Quantum bond vibrations in coronene, C₂₄H₁₂

In a Su–Schrieffer–Heeger model without Coulomb terms, 24 π electrons in all, each of spin ½, move on 24 carbon atoms, bonded along 1–2–3–4–5–6–7–8–9–10–11–12–13–14–15–16–17–18–19–20–21–22–23–24–15, 1–18, 3–20, 6–21, 9–22, 12–23, 19–24. The one-electron matrix h has −t on each of the 30 bonds, and each t is the coordinate of its own untruncated oscillator, with the potential (t − 1)²/κ and the quantum ω. In units of an unstrained bond's hopping, κ = 0.5 and ω = 0.1. Enclose the ground energy E, counted from the free oscillators' zero-point energy.

Bounds are rounded outwards (lower ones down, upper ones up), and both terms of a bond's energy are rounded so as to lower it. The tables' gaps come from the printed numbers.

At t = 1, det(x + h) = (x − 1)³(x + 1)³(x³ − 4x − 2)²(x³ − 4x + 2)²(x³ + 3x² − x − 5)(x³ − 3x² − x + 5). The occupied Hückel levels are −2.675, −2.214, −2.214, −1.675, −1.675, −1.539, −1.214, −1.000, −1.000, −1.000, −0.539, −0.539, which before rounding give −34.572. A Lewis structure that doubles 1–2, 3–20, 4–5, 6–21, 7–8, 9–22, 10–11, 12–23, 13–14, 15–24, 16–17, 18–19, at t = 1.5, gives E ≤ −12·2.5 = −30.

At any geometry the electrons' energy is at least −tr|X|, with X = h − μ, and tr|X| ≤ tr(A + XA⁻¹X)/2 for every matrix A > 0. That is quadratic in the t's, so H lies above a set of softened harmonic oscillators. For μ = 0 and a diagonal A, each atom adds −A/2. A bond gains −ct², with c the mean of 1/A on its two atoms, and its ground energy is −c/(1 − κc) + (ω/2)(√(1 − κc) − 1).
A = 2.1, as in McClelland's bound, gives E ≥ −24·1.05 − 30(0.625 + 0.0064) = −44.142. Better, take A = 1.9 on the twelve atoms with two bonds and 2.3 on the twelve atoms with three bonds:
six bonds of type 2–2: c = 10/19, 1 − κc = 14/19, energy −0.7143 − 0.0071
twelve bonds of type 2–3: c = 210/437, 1 − κc = 332/437, energy −0.6326 − 0.0065
twelve bonds of type 3–3: c = 10/23, 1 − κc = 18/23, energy −0.5556 − 0.0058
So E ≥ −(12·1.9 + 12·2.3)/2 − 6·0.7214 − 12·0.6391 − 12·0.5614 = −43.9344.

From above, relaxing the bonds to t = 1 + κp, with p the bond order, moves the levels to −3.41, −2.85, −2.85, −2.17, −2.17, −2.00, −1.51, −1.38, −1.31, −1.31, −0.73, −0.73, at an elastic cost of 5.110. From the unrounded levels, that determinant gives E ≤ −39.670, and mixing in states with one phonon and one electron–hole pair gives E ≤ −39.744 (60 ms). The unrounded levels' HOMO–LUMO gap goes from 1.078 to 1.461. The tables give upper minus lower bound relative to the upper bound's gain over Hückel, here 5.172. The choice A = |X|, with μ at the Fermi level, makes the inequality exact at one geometry. At the relaxed one its diagonal is 1.71, 1.71, 2.03, 1.71, 1.71, 2.03, 1.71, 1.71, 2.03, 1.71, 1.71, 2.03, 1.71, 1.71, 2.03, 1.71, 1.71, 2.03, 2.00, 2.00, 2.00, 2.00, 2.00, 2.00. The first two rows are worked above, and each later bound is a separate certificate with a full matrix A.
A | E ≥ | gap
a number | −44.142 | 85%
by number of bonds | −43.9344 | 81%
|X| with every t ≈ 1.29 | −40.010 | 5.1%
|X| at the relaxed geometry | −39.946 | 3.9%
optimized (10 ms) | −39.944 | 3.9%

At the relaxed geometry the comparison potential touches the true one and is convex, so for classical nuclei that geometry is the global minimum (to 10⁻⁶ in energy). The optimized A leaves frequencies of 0.75 to 0.89 times ω. Against the determinant it loses 0.274, 0.79% of that in the potential's minimum and 99.21% in zero-point energy, while the phonon admixture gains 0.074. Uncertified:
bonds | Hückel p | relaxed t | mean t in the lower bound
1–2, 4–5, 7–8, 10–11, 13–14, 16–17 | 0.75 | 1.38 | 1.38
1–18, 2–3, 3–4, 5–6, 6–7, 8–9, 9–10, 11–12 and 4 more | 0.54 | 1.26 | 1.26
3–20, 6–21, 9–22, 12–23, 15–24, 18–19 | 0.54 | 1.28 | 1.27
19–20, 19–24, 20–21, 21–22, 22–23, 23–24 | 0.52 | 1.26 | 1.26

one change | range of relaxed t | E ≥, relaxed A | E ≥, optimized A | E ≤ | gap
ω = 0.03 | as above | −39.753 | −39.753 | −39.693 | 1.2%
ω = 0.3 | as above | −40.496 | −40.477 | −39.870 | 11%
ω = 0.5 | as above | −41.045 | −40.995 | −39.976 | 19%
ω = 1 | as above | −42.419 | −42.238 | −40.186 | 37%
κ = 0.1 | 1.05 to 1.07 | −35.653 | −35.653 | −35.608 | 4.3%
κ = 0.2 | 1.10 to 1.15 | −36.730 | −36.730 | −36.643 | 4.2%
κ = 0.3 | 1.16 to 1.23 | −37.804 | −37.803 | −37.677 | 4.1%
κ = 1.2 | 1.60 to 1.94 | −47.402 | −47.394 | −46.981 | 3.3%
κ = 1.5 | 1.73 to 2.20 | −50.592 | −50.581 | −50.090 | 3.2%